Energy bounds for the spin-3/2 Heisenberg–Ising chain with bonds from the substitution A → AB, B → BAA

An infinite chain has spins Sₙ of length 3/2 (ħ = 1). A bond of type A adds 0.75 Sₙ·Sₙ₊₁ to H, and one of type B adds SᶻₙSᶻₙ₊₁. The letters are those of the infinite word that A → AB, B → BAA generates. Bound the ground-state energy per site, e.

Bounds are rounded outwards (lower ones down, upper ones up). Gaps come from the printed bounds.

The word begins ABBAABAAABABBAAABABABBAA. The letter counts transform by [[1, 2], [1, 1]], with leading eigenvalue 1 + √2, so A and B have frequencies 2 − √2 and −1 + √2. Counting longer words in the substituted ones gives theirs likewise. Share each term equally among the windows of three spins that hold it. H is the sum of the windows' operators, so e is at least the mean of their lowest levels.

bonds | frequency | operator | lowest level
AA | (2 − √2)/2 | 0.375 S₁·S₂ + 0.375 S₂·S₃ | −2.25
AB | (2 − √2)/2 | 0.375 S₁·S₂ + 0.5 Sᶻ₂Sᶻ₃ | −2.1834
BA | (2 − √2)/2 | 0.5 Sᶻ₁Sᶻ₂ + 0.375 S₂·S₃ | −2.1834
BB | (−4 + 3√2)/2 | 0.5 Sᶻ₁Sᶻ₂ + 0.5 Sᶻ₂Sᶻ₃ | −2.25

So e ≥ −2.2110.

On four spins equal shares give −2.1929. Shares may depend on the word, if they still add up along the chain. These optimized and rounded ones do better:

bonds | frequency | operator | lowest level
AAA | (−4 + 3√2)/2 | 0.2 S₁·S₂ + 0.4 S₂·S₃ + 0.15 S₃·S₄ | −2.2518
AAB | 3 − 2√2 | 0.2 S₁·S₂ + 0.3 S₂·S₃ + 0.2 Sᶻ₃Sᶻ₄ | −1.8786
ABA | 3 − 2√2 | 0.3 S₁·S₂ + 0.6 Sᶻ₂Sᶻ₃ + 0.25 S₃·S₄ | −2.8353
ABB | (−4 + 3√2)/2 | 0.3 S₁·S₂ + 0.8 Sᶻ₂Sᶻ₃ | −2.5878
BAA | 3 − 2√2 | 0.2 Sᶻ₁Sᶻ₂ + 0.3 S₂·S₃ + 0.15 S₃·S₄ | −1.7332
BAB | (−4 + 3√2)/2 | 0.2 Sᶻ₁Sᶻ₂ + 0.2 S₂·S₃ + 0.2 Sᶻ₃Sᶻ₄ | −1.4406
BBA | (−4 + 3√2)/2 | 0.8 Sᶻ₂Sᶻ₃ + 0.25 S₃·S₄ | −2.4453

So e ≥ −2.1648.

From above, cut the chain into blocks in symmetrized ground states, so that cut bonds average to zero. For example, open blocks have ground energies −2.813 for A, −2.250 for B, −6.886 for AAA, −6.488 for AAB, −6.566 for ABA, −6.617 for ABB and −6.470 for BAB. Optimized cuts give e ≤ −1.317 for blocks of up to 2 spins, −1.651 for 4, −1.797 for 6 and −1.875 for 8. With up to six, the main blocks are ABBAA (25% of the spins), AAABA (12%) and ABABB (12%). After 8 substitutions A and B become blocks of 985 and 1393 spins that tile the chain with the frequencies of A and B. On them, matrix-product states of bond dimension 16 have energies of at most −2080.02 and −2942.08, so the mean energy over the mean length gives e ≤ −2.111.

In the optimized lower bounds below, each window may pass to the next any operator on their common spins, which can beat the shares printed above. A gap is the distance to −2.111, as a fraction of |e| ≈ 2.111.

spins | words | equal shares | gap | optimized | gap | time
3 | 4 | −2.2110 | 4.7% | −2.171 | 2.8% | 0.4 s
4 | 7 | −2.1929 | 3.9% | −2.136 | 1.2% | 3 s

Hence −2.136 ≤ e ≤ −2.111. The lower bound comes from the optimized windows of four spins in this table, by a separate certificate that is not printed.